Free energy of the Ising ferromagnet on the dice lattice with two types of bond

The infinite dice lattice has sites A, B and C in each cell (x,y). With a bare letter meaning cell 0, the bonds of type 1 are the translates of A–B, A–B(−1,0), A–B(0,−1), B–C and B–C(−1,0); those of type 2 are the translates of B–C(0,−1). Each site has a spin + or −, and δᵢⱼ is 1 for equal spins and 0 otherwise. The Boltzmann weight has a factor (6/5)^δᵢⱼ for each bond of type 1 and 4^δᵢⱼ for each bond of type 2. Up to a shift of the energy's zero, that is H = −ΣJσᵢσⱼ with βJ₁ = 0.091 and βJ₂ = 0.693. Z sums these weights on a box of N sites with free boundaries. Bound p = lim (ln Z)/N, which is −βf per site.

Bounds are rounded outwards (lower ones down, upper ones up). Gaps and percentages come from the printed numbers.

The best product state found is uniform. By Gibbs–Bogoliubov, p is at least any state's entropy plus its mean log weight, here ln 2 + (5/6) ln(6/5) + (1/6) ln 4, so p ≥ 1.0761.

Order the sites by y, then x, then letter, and write the weight as a product of one factor W per site, which depends on that site and on a few earlier ones, its shield. Summing over the last site turns its W into a number R(shield), and so on backwards, so each site multiplies Z by between min R and max R. Moving a positive factor from some sites in one W to their translates in another leaves p unchanged, and can make R more even. Each site is numbered 0, and its shield 1, 2, … is the first k of its list, but always includes those before the semicolon, with which it interacts.
A: B(−1,0), B(0,−1); C(0,−1), C(−1,0), C(1,−1), B(1,−1), C(2,−1), B(2,−1), C(−2,0), C(3,−1), B(3,−1)
B: A, C(−1,0), C(0,−1); C(1,−1), B(1,−1), C(2,−1), B(2,−1), C(−2,0), B(−1,0), C(3,−1), B(3,−1)
C: B; C(1,−1), C(−1,0), C(2,−1), B(2,−1), B(1,−1), C(−2,0), B(−1,0), C(3,−1), B(3,−1), C(−3,0)
Shield states are listed up to reversing all spins.

With nothing moved, only the sites that interact with site 0 matter.
A: W = (6/5)^(δ₀₁ + δ₀₂), so R(++) = 36/25 + 1 = 61/25, R(+−) = 2×6/5 = 12/5.
B: W = (6/5)^(δ₀₁ + δ₀₂) · 4^δ₀₃, so R(+++) = 144/25 + 1 = 169/25, R(++−) = 36/25 + 4 = 136/25, R(+−+) = R(+−−) = 24/5 + 6/5 = 6.
C: W = (6/5)^δ₀₁, and R = 6/5 + 1 = 11/5 always.
Hence 12/5 × 136/25 × 11/5 ≤ e^(3p) ≤ 61/25 × 169/25 × 11/5, and 1.119 ≤ p ≤ 1.198.

At k = 2, move factors from 2,3 of B to 0,2 of C.
A: W = (6/5)^(δ₀₁ + δ₀₂), so R(++) = 36/25 + 1 = 61/25, R(+−) = 2×6/5 = 12/5.
B: W = (6/5)^(δ₀₁ + δ₀₂) · 4^δ₀₃ · (8/9)^δ₂₃, so R(+++) = 128/25 + 8/9 = 1352/225, R(++−) = 36/25 + 4 = 136/25, R(+−+) = 24/5 + 6/5 = 6, R(+−−) = 16/15 + 64/15 = 16/3.
C: W = (6/5)^δ₀₁ · (9/8)^δ₀₂, so R(++) = 27/20 + 1 = 47/20, R(+−) = 6/5 + 9/8 = 93/40.
Hence 12/5 × 16/3 × 93/40 ≤ e^(3p) ≤ 61/25 × 1352/225 × 47/20, and 1.131 ≤ p ≤ 1.180.

At k = 3, move factors from 1,3 of B to 0,3 of A and 2,3 of B to 0,2 of C.
A: W = (6/5)^(δ₀₁ + δ₀₂) · (10/9)^δ₀₃, so R(+++) = 8/5 + 1 = 13/5, R(++−) = 36/25 + 10/9 = 574/225, R(+−+) = R(+−−) = 4/3 + 6/5 = 38/15.
B: W = (6/5)^(δ₀₁ + δ₀₂) · 4^δ₀₃ · (9/10)^(δ₁₃ + δ₂₃), so R(+++) = 4.666 + 0.810 = 5.476, R(++−) = 1.440 + 4.000 = 5.440, R(+−+) = R(+−−) = 4.320 + 1.080 = 5.400.
C: W = (6/5)^δ₀₁ · (10/9)^δ₀₂, so R(+++) = R(++−) = 4/3 + 1 = 7/3, R(+−+) = R(+−−) = 6/5 + 10/9 = 104/45.
Hence, rounding outwards, 38/15 × 5.400 × 104/45 ≤ e^(3p) ≤ 13/5 × 5.476 × 7/3, and 1.151 ≤ p ≤ 1.168.

At k = 4, move factors from 1,3 of A to 0,4 of B; 2,3 of A to 1,0 of C; 1,2 of B to 0,4 of A; 1,3 of B to 0,3 of A; 2,3 of B to 0,2 of C; 3,4 of B to 3,0 of C and 1,2 of C to 0,4 of B.
A: W = (6/5)^(δ₀₁ + δ₀₂) · (97/98)^(δ₁₃ + δ₂₃) · (102/101)^δ₀₄ · (29/26)^δ₀₃, so R(++++) = 1.5891 + 0.9797 = 2.5688, R(+++−) = 1.5735 + 0.9894 = 2.5629, R(++−+) = 1.45426 + 1.11538 ≈ 2.5696, R(++−−) = 1.4400 + 1.1264 = 2.5664, R(+−++) = R(+−−−) = 1.3379 + 1.1878 = 2.5257, R(+−+−) = R(+−−+) = 1.3248 + 1.1995 = 2.5243.
B: W = (6/5)^(δ₀₁ + δ₀₂) · 4^δ₀₃ · (98/97)^δ₀₄ · (101/102)^δ₁₂ · (26/29)^(δ₁₃ + δ₂₃) · (84/85)^δ₃₄ · (100/99)^δ₀₄, so R(++++) = 4.6235 + 0.7866 = 5.4101, R(+++−) = 4.5845 + 0.8123 = 5.3968, R(++−+) = 1.4551 + 3.9608 = 5.4159, R(++−−) = 1.4091 + 3.9945 = 5.4036, R(+−++) = R(+−−−) = 4.3401 + 1.0632 = 5.4033, R(+−+−) = R(+−−+) = 4.30345 + 1.09793 ≈ 5.4014.
C: W = (6/5)^δ₀₁ · (98/97)^δ₀₁ · (29/26)^δ₀₂ · (85/84)^δ₀₃ · (99/100)^δ₁₂, so R(++++) = R(+++−) = 1.3547 + 0.9900 = 2.3447, R(++−+) = R(++−−) = 1.3387 + 1.0018 = 2.3405, R(+−++) = R(+−+−) = 1.2268 + 1.1154 = 2.3422, R(+−−+) = R(+−−−) = 1.21237 + 1.12866 ≈ 2.3410.
Hence, rounding outwards, 2.5243 × 5.3967 × 2.3405 ≤ e^(3p) ≤ 2.5697 × 5.4160 × 2.3447, and 1.1540 ≤ p ≤ 1.1618.

Next, arbitrary moved factors are optimized for each side separately, the lower one by a local search. The upper bound is then the Markov entropy decomposition, which replaces the entropy per site by that of a site given its shield. Gaps are relative to Δ = p − 1.0761, the gain over uniformly random states, which is 0.0817 at the midpoint of the best bounds.
k | shield states | p ≥ | p ≤ | gap/Δ | time
1 | 7 | 1.119 | 1.198 | 97% | 0.07 s
2 | 8 | 1.134 | 1.180 | 56% | 0.07 s
3 | 12 | 1.152 | 1.164 | 15% | 0.1 s
4 | 24 | 1.1547 | 1.1606 | 7.2% | 0.1 s
5 | 48 | 1.15744 | 1.15814 | 0.86% | 0.1 s
7 | 192 | 1.157735 | 1.157815 | 0.098% | 0.2 s
9 | 768 | 1.1577704 | 1.1577782 | 0.0095% | 0.5 s
11 | 3,072 | 1.1577736 | 1.1577749 | 0.0016% | 10 s

Adding C(1,−1) for A, B(1,−1) for B and B(2,−1) for C at k = 5 divides the gap by 8.4, while adding C(1,−1) for C at k = 2 removes 42% of it. The Bethe approximation, 1.15743, lies 0.42% of Δ below the best lower bound. At k = 7, the upper bound is 1.198 with nothing moved, no better with one-site factors, 1.157842 with pairs, no better with triples and 1.157815 with four-site factors, as with all factors.

The local distribution that attains the k = 11 upper bound has, uncertified, ⟨δᵢⱼ⟩ = 0.549 on type 1 and ⟨δᵢⱼ⟩ = 0.801 on type 2, against 0.500 and 0.500 in the product state. With the weight 4^(δᵢⱼ) changed to w^(δᵢⱼ), w = 800/201 gives p ≤ 1.1564447 and w = 201/50 gives p ≤ 1.1591065. As p is convex in ln w, with slope (1/3)⟨δᵢⱼ⟩ on type 2, chords to p ≥ 1.1577736 prove 0.7993 ≤ ⟨δᵢⱼ⟩ ≤ 0.8018, averaged over bonds of type 2.